Weighted cluster bounds for the ionic Hubbard model on the chain at n = 11/8

Spin-½ electrons move on an infinite one-dimensional lattice with sites A and B in each cell. Each cell's bonds, with the far end's cell offset in brackets, are A–B, B–A(1). Each site has two bonds.

  H = −Σ_bonds t T_ij + Σ_sites [U d_i + ε n_i],

with T_ij = Σ_σ (c†_iσ c_jσ + h.c.), n_i = n_i↑ + n_i↓ and d_i = n_i↑ n_i↓. Here t = 1 and U = 5; ε = −1 on A; ε = 1 on B. There are n = 11/8 electrons per site, or 11/4 per cell, and e is the ground-state energy per site. How well do clusters of 2 to 8 sites, and stars, bound e from below?

Bounds are rounded outwards (lower ones down, upper ones up), and levels are rounded down unless marked “about”. Unless stated otherwise, gaps and percentages come from the printed numbers.

Single bonds. Sharing each site's terms equally among its bonds writes H as a sum of two-site operators h.
  2 per cell (1 = A, 2 = B): h = −T_12 + 2.5(d_1 + d_2) − 0.5 n_1 + 0.5 n_2. Its covalent and two ionic singlets form [[0, −√2, −√2], [−√2, 1.5, 0], [−√2, 0, 3.5]]. With N = 0 to 4 electrons the lowest levels are 0, −0.5√5 ≥ −1.1181, −1.1754, 2.5 − 0.5√5 ≥ 1.3819 and 5.
A bond holds N = 11/4 on average, and the cheapest mixture has N = 2 and 3, with weights 1/4 and 3/4, so e ≥ 1/4 × (−1.1754) + 3/4 × (1.3819) ≥ 0.7425.

Stars. Give each site its own terms, with μ = 4.5, and half of each of its bonds. Its neighbours then enter through a single orbital 2, with hopping ½√(Σt²).
  A: Σt² = 2 × 1², so h = −√0.5 T_12 + 5 d_1 − 5.5 n_1, with lowest levels 0, −2.75 − 0.25√129 ≥ −5.5895, −6.8387, −6.5 and −6 for N = 0 to 4.
  B: Σt² = 2 × 1², so h = −√0.5 T_12 + 5 d_1 − 3.5 n_1, with lowest levels 0, −1.75 − 0.25√57 ≥ −3.6375, −4.1942, −2.75 − 0.25√17 ≥ −3.7808 and −2 for N = 0 to 4.
So e ≥ [−6.8387 − 4.1942 + 4.5 × 2.75]/2 ≥ 0.6710.

Upper bounds come from trial states. Uncorrelated sites, filled at random so as to minimize just the on-site terms, have energy 1.5. A Hartree–Fock state in a quadrupled cell (local spins up to 0.40, a net spin of 0.03 per site, densities that differ by up to 0.33 on equivalent sites) gives e ≤ 1.0808. Matrix-product states of bond dimension 16, 40 and 100 give e ≤ 0.9722, 0.9697 and 0.9692. A gap is the distance from a lower bound to 0.9692, relative to the energy 1.5 − 0.9692 = 0.5308 gained over the uncorrelated sites.

Anderson's clusters. Averaging a ground state over the lattice's symmetries keeps its energy and gives equivalent terms equal means. So if a cluster operator h has the same total coefficient, for each type of term, as one cell of H − μ Σ n_i, then 2e − 2.75μ = ⟨h⟩, which is at least the lowest level λ of h over all sectors of particle number and Sᶻ. Each bound has its own best μ, and a cluster's means refer to a mixture of the lowest states of h with the right density. The table gives the lower bound on e when each total is shared equally, and when the shares are optimized. Sites are named by position, so B1 is site B of cell 1.
row | sites | bonds | largest sector | equal weights | optimized | gap | seconds
(a) | A0 B0 A1 | 2 | 9 | 0.8234 | 0.8234 | 27% | <0.1
(b) | A0 B0 A1 B1 | 3 | 36 | 0.8704 | 0.8997 | 13% | <0.1
(c) | A0 B0 A1 B1 A2 | 4 | 100 | 0.8901 | 0.9213 | 9.0% | 0.1
(d) | A0 B0 A1 B1 A2 B2 | 5 | 400 | 0.8966 | 0.9331 | 6.8% | 0.5
(e) | A0 B0 A1 B1 A2 B2 A3 | 6 | 1225 | 0.9090 | 0.9395 | 5.6% | 0.9
(f) | A0 B0 A1 B1 A2 B2 A3 B3 | 7 | 4900 | 0.9144 | 0.9478 | 4.0% | 22
Optimized, (c) with 5 sites beats every equal-weight row.

Number the sites as listed, from 1. Row (b) has bonds 12 23 34. Its optimized weights, at μ = 4.95, round to
  h = −0.54 T_12 − 0.85 T_23 − 0.61 T_34 + 1.25 d_1 + 3.75 d_3 + 3.83 d_2 + 1.17 d_4 − 1.49 n_1 − 4.46 n_3 − 3.08 n_2 − 0.87 n_4.
With 0, 1, 2, … electrons the lowest levels are about 0.00, −4.95, −8.51, −10.14, −11.47, −11.813, −11.814, −11.15, −9.80. The proved minimum gives e ≥ [−11.8136 + 4.95 × 2.75]/2 ≥ 0.8994. A separate certificate, not shown, has less rounded coefficients, and its own minimum over all particle numbers gives 0.8997.

Row (c) has bonds 12 23 34 45. Its optimized weights, at μ = 5.08, round to
  h = −0.59(T_12 + T_45)/2 − 1.41(T_23 + T_34)/2 + 0.99(d_1 + d_5)/2 + 4.01 d_3 + 5(d_2 + d_4)/2 − 1.35(n_1 + n_5)/2 − 4.73 n_3 − 4.08(n_2 + n_4)/2.
The levels are about 0.00, −5.06, −8.00, −9.89, −10.83, −11.53, −12.03, −12.127, −12.128, −11.40, −10.32. The proved minimum gives e ≥ [−12.1284 + 5.08 × 2.75]/2 = 0.9208. A separate certificate with less rounded coefficients gives 0.9213.

Row (d) has bonds 12 23 34 45 56. Its optimized weights, at μ = 5.07, round to
  h = −0.19 T_12 − 0.5 T_23 − 0.64 T_34 − 0.48 T_45 − 0.19 T_56 + 0.33 d_1 + 2.98 d_3 + 1.69 d_5 + 1.74 d_2 + 2.87 d_4 + 0.39 d_6 − 0.46 n_1 − 3.56 n_3 − 2.05 n_5 − 1.42 n_2 − 2.31 n_4 − 0.34 n_6.
The levels are about 0.00, −3.93, −6.81, −8.83, −10.45, −11.09, −11.63, −11.94, −12.077, −12.075, −11.94, −11.33, −10.28. The proved minimum gives e ≥ [−12.0768 + 5.07 × 2.75]/2 ≥ 0.9328. A separate certificate with less rounded coefficients gives 0.9331.

Row (e) has bonds 12 23 34 45 56 67. In its certificate, at μ = 4.83, h is the sum over rows of the coefficient times the average of the operators.
operators | equal share | mean at equal shares (uncertified) | optimized coefficient, rounded
T_ij, total −2:
  T_12, T_67 | 1/3 | 0.90 | −0.24
  T_23, T_56 | 1/3 | 0.97 | −0.7
  T_34, T_45 | 1/3 | 0.88 | −1.06
d_i on A, total 5:
  d_1, d_7 | 1/2 | 0.71 | 0.39
  d_3, d_5 | 1/2 | 0.53 | 4.61
d_i on B, total 5:
  d_2, d_6 | 2/3 | 0.19 | 2.3
  d_4 | 1/3 | 0.22 | 2.7
n_i on A, total −5.83:
  n_1, n_7 | 1/2 | 1.70 | −0.43
  n_3, n_5 | 1/2 | 1.51 | −5.4
n_i on B, total −3.83:
  n_2, n_6 | 2/3 | 1.13 | −1.74
  n_4 | 1/3 | 1.17 | −2.09
The levels are about 0.00, −3.24, −6.16, −8.27, −9.51, −10.40, −10.85, −11.11, −11.35, −11.404, −11.403, −11.31, −10.92, −10.37, −9.32. The proved minimum gives e ≥ [−11.4040 + 4.83 × 2.75]/2 ≥ 0.9392. A separate certificate with less rounded coefficients gives 0.9395. Equal weights let ⟨n_1⟩ exceed ⟨n_3⟩ by 0.19, and the optimum brings both to about 1.60.

Reweighting (e) gains 0.0305, or 51% of its gap at equal weights. By the unrounded bounds of separate runs, reweighting only n_i gives 31% of that gain, only d_i gives 27% and only T_ij gives 3%. Reweighting all but n_i gives 55%, all but d_i gives 62% and all but T_ij gives 36%.

The gap 0.0297 of (e) splits among the terms of H by the difference of their uncertified means:
term | coefficient per site | mean in the bound | in the best trial state | part of the gap
T_ij | −1 | 0.86711 | 0.83006 | 0.0371
d_i on A | 2.5 | 0.61475 | 0.61614 | 0.0035
d_i on B | 2.5 | 0.19872 | 0.19500 | −0.0093
n_i on A | −0.5 | 1.60202 | 1.60366 | −0.0008
n_i on B | 0.5 | 1.14798 | 1.14634 | −0.0008

Result: 0.9478 ≤ e ≤ 0.9692, a gap of 4.0%. The lower bound comes from row (f), by a separate certificate that is not shown. The best mean-field energy found, 1.0808, is too high by 0.1116 to 0.1330.